Quantum energy of scalar vibrations on a two-dimensional net with coordination 5, 6 and 7 at T = 1/4

The infinite net has sites A, B and C in each cell (r₁,r₂). The bonds are A–A(0,1), A–B, A–B(0,−1), A–B(0,1), A–C(−1,0), A–C(−1,−1), B–C, B–C(0,−1), B–C(0,1) and their translates, where a bare letter means cell 0. Each site has one displacement u, with mass 1 on A, C and 4 on B. Bonds have energy ½κ(u − u′)², with κ = 1 on every bond. With ħ and Boltzmann's constant 1, bound W, the excess of the quantum over the classical mean energy per mode.

Bounds are rounded outwards (lower ones down, upper ones up), and the gaps between them come from the printed numbers.

W is the mean of g = T(y coth y − 1), y = 2√x, over the eigenvalues x = ω² of D, the matrix of force constants with each row divided by the mass of its site. As a sum of 2Tx/(x + ν²) over Matsubara frequencies ν, g(x) has derivatives of alternating sign. The absolute entries of D map the site weights (6, 1, 3) to (63, 33/4, 30), at most 21/2 times as much, so x ≤ 21/2.

Site A has three springs to mass 4 and four springs to mass 1, so Dᵢᵢ = 7 and (D²)ᵢᵢ = 7² + 3×1/4 + 4×1 = 215/4.
Site B has six springs to mass 1, so Dᵢᵢ = 3/2 and (D²)ᵢᵢ = (3/2)² + 6×1/4 = 15/4.
Site C has three springs to mass 4 and two springs to mass 1, so Dᵢᵢ = 5 and (D²)ᵢᵢ = 5² + 3×1/4 + 2×1 = 111/4.

For k = 0, 1, …, the moments mₖ = ⟨xᵏ⟩ begin 1, 9/2, 341/12, 1627/8, 74209/48, 1168697/96, 18825233/192, 307914137/384. The means of (21/2 − x)xᵏ begin 6, 113/6, 95, 7073/12, 97423/24, 1429351/48.

A Gauss, Radau or Lobatto rule replaces the spectrum by a few weighted nodes with the same moments up to order K, fixing none, one or both ends of x's range as nodes. The others are the roots of a polynomial that is orthogonal under the weight which vanishes at those ends. The rule integrates a Hermite interpolant of g, whose remainder has one sign, so rules with a node at 0 give lower bounds and the others upper bounds.
K = 1: Lobatto gives (4/7) g(0) + (3/7) g(21/2), so W ≥ 0.587.
   Gauss gives g(9/2), so W ≤ 0.812.
K = 2: Radau gives (98/341) g(0) + (243/341) g(341/54), so W ≥ 0.717.
   Radau gives (216/265) g(113/36) + (49/265) g(21/2) ≈ 0.5195 + 0.2534, so W ≤ 0.773.
K = 3: Lobatto gives 0.2158 g(0) + 0.68435 g(570/113) + 0.099808 g(21/2) ≈ 0 + 0.5976 + 0.1368, so W ≥ 0.734.
   Gauss, from the roots of 588x² − 5436x + 7753, gives 0.52140 g(1.7621) + 0.4786 g(7.483) ≈ 0.2192 + 0.5350, so W ≤ 0.755.
K = 4: Radau, from the roots of 15506x² − 169611x + 370277, gives 0.1287 g(0) + 0.48965 g(3.0131) + 0.38164 g(7.9253) ≈ 0 + 0.30338 + 0.44180, so W ≥ 0.7451.
   Radau, from the roots of 15502x² − 125808x + 149449, gives 0.4479 g(1.445) + 0.50782 g(6.6703) + 0.044326 g(21/2) ≈ 0.1617 + 0.5289 + 0.0607, so W ≤ 0.7513.
K = 5: Lobatto, from the roots of 298898x² − 2945579x + 5503781, gives 0.102837 g(0) + 0.447443 g(2.50548) + 0.426294 g(7.34931) + 0.0234260 g(21/2) ≈ 0 + 0.2435 + 0.4713 + 0.0321, so W ≥ 0.7469.
   Gauss, from the roots of 285938x³ − 3970395x² + 14618645x − 11111152, gives 0.32884 g(1.024) + 0.37703 g(4.588) + 0.29413 g(8.274) ≈ 0.0901 + 0.3097 + 0.3495, so W ≤ 0.7493.

Gaps are relative to the last row's midpoint, W ≈ 0.749, and some odd K are skipped.
K | W ≥ | W ≤ | gap/W
6 | 0.74841 | 0.74902 | 0.081%
7 | 0.74863 | 0.74887 | 0.032%
8 | 0.748725 | 0.748814 | 0.012%
10 | 0.7487511 | 0.7487602 | 0.0012%
12 | 0.7487552 | 0.7487564 | 0.00016%
13 | 0.74875560 | 0.74875606 | 6.1×10⁻⁵%
These rules and 20 exact moments took 0.1 s. The Wigner–Kirkwood series begins 3/2 − 341/135 + 6508/945 − 296836/14175 ≈ −15.08, with growing terms. At K = 8, knowing only x ≤ 21 gives W ≤ 0.748843, and having no ceiling W ≤ 0.748867, which multiply the gap by 1.3 and 1.6.

The derivatives of √x and ln x alternate too, so the K = 13 rules put the zero-point energy per mode at 0.9894 ≤ ⟨ω⟩/2 ≤ 0.9908. For the classical free energy T⟨ln(ω/T)⟩ they give only the upper bound 0.4935, since the lower rule has a node at ω = 0.